Ising network of six spins with a uniform cavity mode

With Pauli matrices X, Y, Z, and no cut-off on the quanta, whose energy is the unit,
H = h + a†a + gV(a + a†), g = 0.2,
h = 0.5(X₁ + X₂ + X₃ + X₄ + X₅ + X₆) − 0.25(Z₁Z₂ + Z₂Z₃ + Z₂Z₄ + Z₂Z₅ + Z₂Z₆ + Z₃Z₄ + Z₃Z₅ + Z₄Z₅ + Z₄Z₆),
V = Z₁ + Z₂ + Z₃ + Z₄ + Z₅ + Z₆.
Enclose the lowest energy E.

Bounds are rounded outwards (lower ones down, upper ones up). Gaps come from the printed numbers.

h has the lowest level −3.470. With |A|² = A†A, dropping |a + gV|² leaves h − 0.04V² ≥ −4.423, where
V² = 6 + 2(Z₁Z₂ + Z₁Z₃ + Z₁Z₄ + Z₁Z₅ + Z₁Z₆ + Z₂Z₃ + Z₂Z₄ + Z₂Z₅ + Z₂Z₆ + Z₃Z₄ + Z₃Z₅ + Z₃Z₆ + Z₄Z₅ + Z₄Z₆ + Z₅Z₆).
The bound ignores the commutators
C = [h, V] = −i(Y₁ + Y₂ + Y₃ + Y₄ + Y₅ + Y₆),
D = [V, C] = −2(X₁ + X₂ + X₃ + X₄ + X₅ + X₆),
C†C = 6 + 2(Y₁Y₂ + Y₁Y₃ + Y₁Y₄ + Y₁Y₅ + Y₁Y₆ + Y₂Y₃ + Y₂Y₄ + Y₂Y₅ + Y₂Y₆ + Y₃Y₄ + Y₃Y₅ + Y₃Y₆ + Y₄Y₅ + Y₄Y₆ + Y₅Y₆).

Eigenstates have ⟨[H, Va]⟩ = ⟨(C − V)a − gV²⟩ = 0. Adding cg times this and its adjoint turns the square into |a + g(1 − c)V − gcC|², and leaves h − g²[(1 + c²)V² − c(1 − c)D + c²C†C]. Its lowest level, a lower bound on E for any c, is at least −4.417 at c = 0.03, −4.414 at 0.05, −4.414 at 0.1, −4.421 at 0.15 and −4.437 at 0.2 (near the best of eleven values tried, 30 ms in all). For c = 0.1 the operator is
h − 0.0404V² + 0.0036D − 0.0004C†C = −0.2448 + 0.4928(X₁ + X₂ + X₃ + X₄ + X₅ + X₆) − 0.0008(Y₁Y₂ + Y₁Y₃ + Y₁Y₄ + Y₁Y₅ + Y₁Y₆ + Y₂Y₃ + Y₂Y₄ + Y₂Y₅ + Y₂Y₆ + Y₃Y₄ + Y₃Y₅ + Y₃Y₆ + Y₄Y₅ + Y₄Y₆ + Y₅Y₆) − 0.3308(Z₁Z₂ + Z₂Z₃ + Z₂Z₄ + Z₂Z₅ + Z₂Z₆ + Z₃Z₄ + Z₃Z₅ + Z₄Z₅ + Z₄Z₆) − 0.0808(Z₁Z₃ + Z₁Z₄ + Z₁Z₅ + Z₁Z₆ + Z₃Z₆ + Z₅Z₆).

The adiabatic bound works with the coordinate q = (a + a†)/2 instead. The zero-point energy of an oscillator of frequency κ gives a†a ≥ (1 − κ²)q² − (1 − κ)/2, and what is left can be minimized at each q. The lowest level of h + 0.4qV is concave in q, so it lies above its chords, and its slope is at most 2.4 in size. At q = 0, ±0.2, …, ±1.4 it is at least −3.47, −3.733, −4.105, −4.501, −4.913, −5.335, −5.767, −6.205. With κ = 0.2 the worst piece is −3.175 − 2.16q + 0.96q² − 0.4, at q ≈ 1.125, so E ≥ −4.790. A finer and wider grid gives −4.789 at κ = 0.2, and a coherent state at q = 1.1 gives E ≤ −4.339.

Ritz gives −3.958 with 1 quantum, −4.191 with 2, −4.344 with 4 and −4.364788 with 8. From below, E ≥ x if every 64×64 pivot Fₙ = h + n − x − (n + 1)g²VFₙ₊₁⁻¹V is positive, where a completed square shows Fₙ ≥ n/2 for large n. With that and Ritz at 20 quanta, E is in [−4.3648288, −4.3648287] (0.1 s). Relative to the shift from h's level (≈ 0.895) the gaps are 6.5% (square), 5.5% (commutator) and 47% (adiabatic).

uncertified means | h | V² | D | C†C
lowest level at c = 0 | −3.29 | 28.21 | 6.11 | 3.82
at c = 0.1 | −3.28 | 28.52 | 5.98 | 3.93
Ritz state, with ⟨a†a⟩ ≈ 1.1 | −3.21 | 29.40 | 5.45 | 5.28

As g varies, with the lower bounds on the left:
g | square | commutator (c) | adiabatic (κ) | E | coherent state
0.05 | −3.517 | −3.516 (0.15) | −3.618 (0.8) | [−3.509, −3.508] | −3.469
0.1 | −3.669 | −3.664 (0.15) | −3.893 (0.55) | [−3.640, −3.639] | −3.574
0.15 | −3.958 | −3.949 (0.1) | −4.269 (0.35) | [−3.907, −3.906] | −3.862
0.2 | −4.423 | −4.414 (0.1) | −4.789 (0.2) | [−4.365, −4.364] | −4.339
0.3 | −5.970 | −5.962 (0.05) | −6.393 (0.1) | [−5.924, −5.923] | −5.911
0.4 | −8.338 | −8.331 (0.03) | −8.784 (0.05) | [−8.302, −8.301] | −8.293